Ground-state bootstrap of coupled anharmonic modes

On the whole of ℝ², with ħ = 1, H = ½(p_x² + p_y²) + V and
  V = 0.5x² + x⁴ − y² + y⁴ + x²y² + 0.5x³y.
Bound the ground energy E₀ on both sides.

Bounds, including derived ones, are rounded outwards (lower ones down, upper ones up). Widths, growth factors and percentages come from the printed numbers, and keep two significant digits.

The ground state is invariant under (x, y) → (−x, −y). The partial derivatives of V are
  V_x = 4x³ + 1.5x²y + 2xy² + x
  V_y = 0.5x³ + 2x²y + 4y³ − 2y
Stationarity, ⟨[H, O]⟩ = 0, gives
  O = xp_x: ⟨p_x²⟩ = 4⟨x⁴⟩ + 1.5⟨x³y⟩ + 2⟨x²y²⟩ + ⟨x²⟩
  O = yp_y: ⟨p_y²⟩ = 0.5⟨x³y⟩ + 2⟨x²y²⟩ + 4⟨y⁴⟩ − 2⟨y²⟩
  O = xp_y − yp_x: 0.5⟨x⁴⟩ − 2⟨x³y⟩ − 1.5⟨x²y²⟩ + 2⟨xy³⟩ − 3⟨xy⟩ = 0
So E₀ = ⟨ε⟩, with ε = 3x⁴ + 1.5x³y + 3x²y² + 3y⁴ + x² − 2y².

Every state has ⟨O†O⟩ ≥ 0, and the ground state also has ⟨O†[H, O]⟩ ≥ 0, as O cannot lower its energy. For O = ∂_x + W, with a polynomial W, these are ⟨P⟩ ≥ 0 and ⟨N⟩ ≥ 0, where
  P = xV_x + W² − W_x, N = ½V_xx − 2WV_x + 0.5|∇W|², and likewise in the other variables.

From below:
  O = ∂_x + 1.8x + 0.1y: P₁ = 4x⁴ + 1.5x³y + 2x²y² + 4.24x² + 0.36xy + 0.01y² − 1.8
  O = ∂_y + 0.1x + 0.9y: P₂ = 0.5x³y + 2x²y² + 4y⁴ + 0.01x² + 0.18xy − 1.19y² − 0.9
  ε − 0.5P₁ − 0.5P₂ = x⁴ + 0.5x³y + x²y² + y⁴ − 1.125x² − 0.27xy − 1.41y² + 1.35
This equals 0.72 + vᵀGv, where the positive pivots of G's Gaussian elimination show that it is a sum of squares:
  v = (y², xy, x², 1), G = [1, 0, 0.4, −0.705; 0, 0.2, 0.25, −0.135; 0.4, 0.25, 1, −0.5625; −0.705, −0.135, −0.5625, 0.63], pivots ≈ 1.0, 0.20, 0.53, 0.018
Hence E₀ ≥ 0.72.

From above:
  O = ∂_x + 2.6x + 0.1y: N₃ = −20.8x⁴ − 8.6x³y − 10.7x²y² − 0.4xy³ + 0.8x² + 1.3xy + y² + 3.885
  O = ∂_y + 0.1x + 2.9y: N₄ = −0.1x⁴ − 3.3x³y − 11.6x²y² − 0.8xy³ − 23.2y⁴ + x² + 0.4xy + 17.6y² + 3.21
  −ε − 0.21N₃ − 0.14N₄ = 1.382x⁴ + 0.768x³y + 0.871x²y² + 0.196xy³ + 0.248y⁴ − 1.308x² − 0.329xy − 0.674y² − 1.26525
This equals −1.78 + vᵀGv:
  v = (y², xy, x², 1), G = [0.248, 0.098, 0.37, −0.337; 0.098, 0.131, 0.384, −0.1645; 0.37, 0.384, 1.382, −0.654; −0.337, −0.1645, −0.654, 0.51475], pivots ≈ 0.25, 0.092, 0.22, 0.023
Hence E₀ ≤ 1.78.

Give weight 1 to x and y and weight 2 to each momentum. Both conditions, for all O up to a total weight, and stationarity, for products of two such O, form a semidefinite program in the moments. Its least and greatest ⟨H⟩ bound E₀, and its duals are checked exactly. The width between the bounds is relative to the zero-point energy, E₀ − min V ≈ 1.48.

constraints | free moments | lower | upper | width | seconds
⟨V⟩ with position moments only | 8 | −0.2501 | none | — | 0.02
weight 2, without ⟨O†[H, O]⟩ ≥ 0 | 7 | 0.78 | none | — | 0.02
weight 2 (8 operators) | 7 | 0.78 | 1.73 | 0.64 | 0.05
weight 3 (16 operators) | 15 | 1.2213 | 1.305 | 0.057 | 0.07
weight 4 (30 operators) | 24 | 1.227906 | 1.2301 | 0.0015 | 0.2
weight 5 (50 operators) | 39 | 1.22794800 | 1.2279541 | 4.1×10⁻⁶ | 0.6
weight 6 (80 operators) | 55 | 1.22794814 | 1.22794821 | 4.7×10⁻⁸ | 3

Trial states give E₀ ≤ 1.2331 (Hartree product) and E₀ ≤ 1.22794815 (44 oscillator states a variable). The bootstrap's upper bound passes the first at weight 4.

With constraints left out at weight 4, each bound's distance from the opposite end of the best interval, [1.22794814, 1.22794815], grows by the factor in brackets:

restriction | lower | upper
momenta appear in no product | 1.214 (×330) | 1.73 (×230)
no O above weight 2 mixes variables | 1.2219 (×140) | 1.257 (×14)
⟨O†O⟩ only without momenta | 0.94 (×6800) | 1.38 (×71)
⟨O†[H, O]⟩ ≥ 0 only to weight 3, stationarity kept | 1.2213 (×160) | 1.305 (×36)
⟨O†O⟩ only to weight 3 | 1.2217 (×150) | 1.262 (×16)

The same constraints bound other means. The further columns are uncertified.

mean of | certified at weight 4 | a loose optimum at weight 2, without ⟨O†[H, O]⟩ ≥ 0 | Hartree product state
x² | [0.24210, 0.24251] | 0.2821 | 0.24
y² | [0.3528, 0.3565] | 0.57 | 0.35
xy | [−0.01431, −0.01383] | −0.017 | 0 within 10⁻⁴
x⁴ | [0.16409, 0.16445] | 0.09493 | 0.16
p_x² | [1.04619, 1.04709] | 0.89 | 1.05

The loose optimum has ⟨x⁴⟩/⟨x²⟩² = 1.19, while the true ratio is in [2.790, 2.806]. O = −0.13x + y − 0.03x²y + 0.03xy² has zero mean, ⟨O[H, O]⟩ ≤ 0.4995 and ⟨O²⟩ ≥ 0.3543, so E₁ − E₀ ≤ 1.410 (diagonalization gives 1.371). A Gaussian with variances 0.24 and 0.32 gives E₀ ≤ 1.2683, above the best upper bound by 2.7% of the zero-point energy.